Temple's inequality by Wick ordering in two dimensions

(a) A particle in two dimensions has H = −∇² + V with V = x⁴/5 + y⁴ + 2xy + 4y² (ħ²/2m = 1). E₀ is its lowest energy. Enclose E₀ from the mean and variance of H in a Gaussian.
(b) As in (a), with V = x⁴/5 + y⁴ + x² + 2xy + 4y².
(c) As in (a), with V = x⁴/5 + y⁴ + 4x² + 2xy + 4y².

Bounds are rounded outwards (lower ones down, upper ones up), and energy variances are rounded up. Gaps and percentages come from the rounded numbers as printed.

(a) The ground state is unchanged by every reversal of coordinates that keeps V; let E₁ be the next such level. With V₀ = x² + 9y²/4,
  V − V₀ = (1/5)(x² − 5y²/4 − 45/16)² + (11/16)(y² − 29/44)² + (1/2)(xy + 5/4)² + (1/8)(x + 3y)² + y²/8 − 937/352
V₀'s first such excited state is the one that grows as x² times its Gaussian, at 1 + 3/2 + 2 + 2 = 13/2, so E₁ ≥ 13/2 − 937/352 > 19/5 = ρ. If E₁ ≥ ρ, then (H − E₀)(H − ρ) ≥ 0, so a state of mean energy η < ρ and variance σ² gives Temple's bounds η − σ²/(ρ − η) ≤ E₀ ≤ η.

If a Gaussian φ² gives x the variance α, the Wick powers :x²: = x² − α, :x³: = x³ − 3αx and :x⁴: = x⁴ − 6αx² + 3α² are orthogonal, with ⟨(:xⁿ:)²⟩ = n!αⁿ. Mixed powers are their products. In them, the constant term of Hφ/φ is η and the rest gives σ².

Take φ = e^(−x²/2 − y²), with variances (1/2, 1/4). Then
  Hφ/φ = x⁴/5 + y⁴ − x² + 2xy + 3
    = (1/5):x⁴: + :y⁴: − (2/5):x²: + 2:xy: + (3/2):y²: + 227/80
  σ² = (1/5)²(3/2) + (3/32) + (2/5)²(1/2) + 2²(1/8) + (3/2)²(1/8) ≤ 1.02
with 49% of that from :xy:. So η = 227/80 and E₀ ≥ 227/80 − 1.02/(19/5 − 227/80) = 10951/6160 > 1.77.

Take φ = e^(−x²/2 − 5y²/4), with variances (1/2, 1/5). Then
  Hφ/φ = x⁴/5 + y⁴ − x² + 2xy − 9y²/4 + 7/2
    = (1/5):x⁴: + :y⁴: − (2/5):x²: + 2:xy: − (21/20):y²: + 141/50
  σ² = (1/5)²(3/2) + (24/625) + (2/5)²(1/2) + 2²(1/10) + (21/20)²(2/25) ≤ 0.667
with 60% of that from :xy:. So η = 141/50 and E₀ ≥ 141/50 − 0.667/(19/5 − 141/50) = 10483/4900 > 2.13.

So 2.13 ≤ E₀ ≤ 2.82, a gap of 25% of the zero-point energy (2.76). Numerically (uncertified) E₀ ≈ 2.686. On the same scale the lower bounds 1.77 and 2.13 miss it by 33% and 20%, and the upper bounds 2.84 and 2.82 by 5.6% and 4.9%.

(b) With V₀ = x² + 9y²/4,
  V − V₀ = (1/5)(x² − 5/4)² + (y² − 1/8)² + (1/2)(x + 2y)² − 21/64
V₀'s first such excited state is the one that grows as x² times its Gaussian, at 1 + 3/2 + 2 + 2 = 13/2, so E₁ ≥ 13/2 − 21/64 > 61/10 = ρ.

Take φ = e^(−x²/2 − y²), with variances (1/2, 1/4). Then
  Hφ/φ = x⁴/5 + y⁴ + 2xy + 3
    = (1/5):x⁴: + :y⁴: + (3/5):x²: + 2:xy: + (3/2):y²: + 267/80
  σ² = (1/5)²(3/2) + (3/32) + (3/5)²(1/2) + 2²(1/8) + (3/2)²(1/8) ≤ 1.12
with 45% of that from :xy:. So η = 267/80 and E₀ ≥ 267/80 − 1.12/(61/10 − 267/80) = 51839/17680 > 2.932.

Take φ = e^(−5x²/8 − 5y²/4), with variances (2/5, 1/5). Then
  Hφ/φ = x⁴/5 + y⁴ − 9x²/16 + 2xy − 9y²/4 + 15/4
    = (1/5):x⁴: + :y⁴: − (33/400):x²: + 2:xy: − (21/20):y²: + 3291/1000
  σ² = (1/5)²(384/625) + (24/625) + (33/400)²(8/25) + 2²(2/25) + (21/20)²(2/25) ≤ 0.474
with 68% of that from :xy:. So η = 3291/1000 and E₀ ≥ 3291/1000 − 0.474/(61/10 − 3291/1000) > 3.122.

So 3.122 ≤ E₀ ≤ 3.291, a gap of 5.2% of the zero-point energy. Numerically (uncertified) E₀ ≈ 3.2240. On the same scale the lower bounds 2.932 and 3.122 miss it by 9.1% and 3.2%, and the upper bounds 3.338 and 3.291 by 3.5% and 2.1%.

(c) With V₀ = 4x² + 4y²,
  V − V₀ = (1/5)(x² − 5y²/4 − 5/4)² + (11/16)(y² − 9/11)² + (1/2)(xy + 1)² + (1/2)(x + y)² − 14/11
V₀'s first such excited state is the one that grows as x² times its Gaussian, at 2 + 2 + 4 + 4 = 12, so E₁ ≥ 12 − 14/11 > 107/10 = ρ.

Take φ = e^(−x² − y²), with variances (1/4, 1/4). Then
  Hφ/φ = x⁴/5 + y⁴ + 2xy + 4
    = (1/5):x⁴: + :y⁴: + (3/10):x²: + 2:xy: + (3/2):y²: + 169/40
  σ² = (1/5)²(3/32) + (3/32) + (3/10)²(1/8) + 2²(1/16) + (3/2)²(1/8) ≤ 0.64
with 44% of that from :y²:. So η = 169/40 and E₀ ≥ 169/40 − 0.64/(107/10 − 169/40) = 42747/10360 > 4.126.

Take φ = e^(−x² − 9y²/8), with variances (1/4, 2/9). Then
  Hφ/φ = x⁴/5 + y⁴ + 2xy − 17y²/16 + 17/4
    = (1/5):x⁴: + :y⁴: + (3/10):x²: + 2:xy: + (13/48):y²: + 9071/2160
  σ² = (1/5)²(3/32) + (128/2187) + (3/10)²(1/8) + 2²(1/18) + (13/48)²(8/81) ≤ 0.303
with 73% of that from :xy:. So η = 9071/2160 and E₀ ≥ 9071/2160 − 0.303/(107/10 − 9071/2160) > 4.152.

So 4.152 ≤ E₀ ≤ 4.200, a gap of 1.2% of the zero-point energy. Numerically (uncertified) E₀ ≈ 4.1704. On the same scale the lower bounds 4.126 and 4.152 miss it by 1.1% and 0.44%, and the upper bounds 4.225 and 4.200 by 1.3% and 0.71%.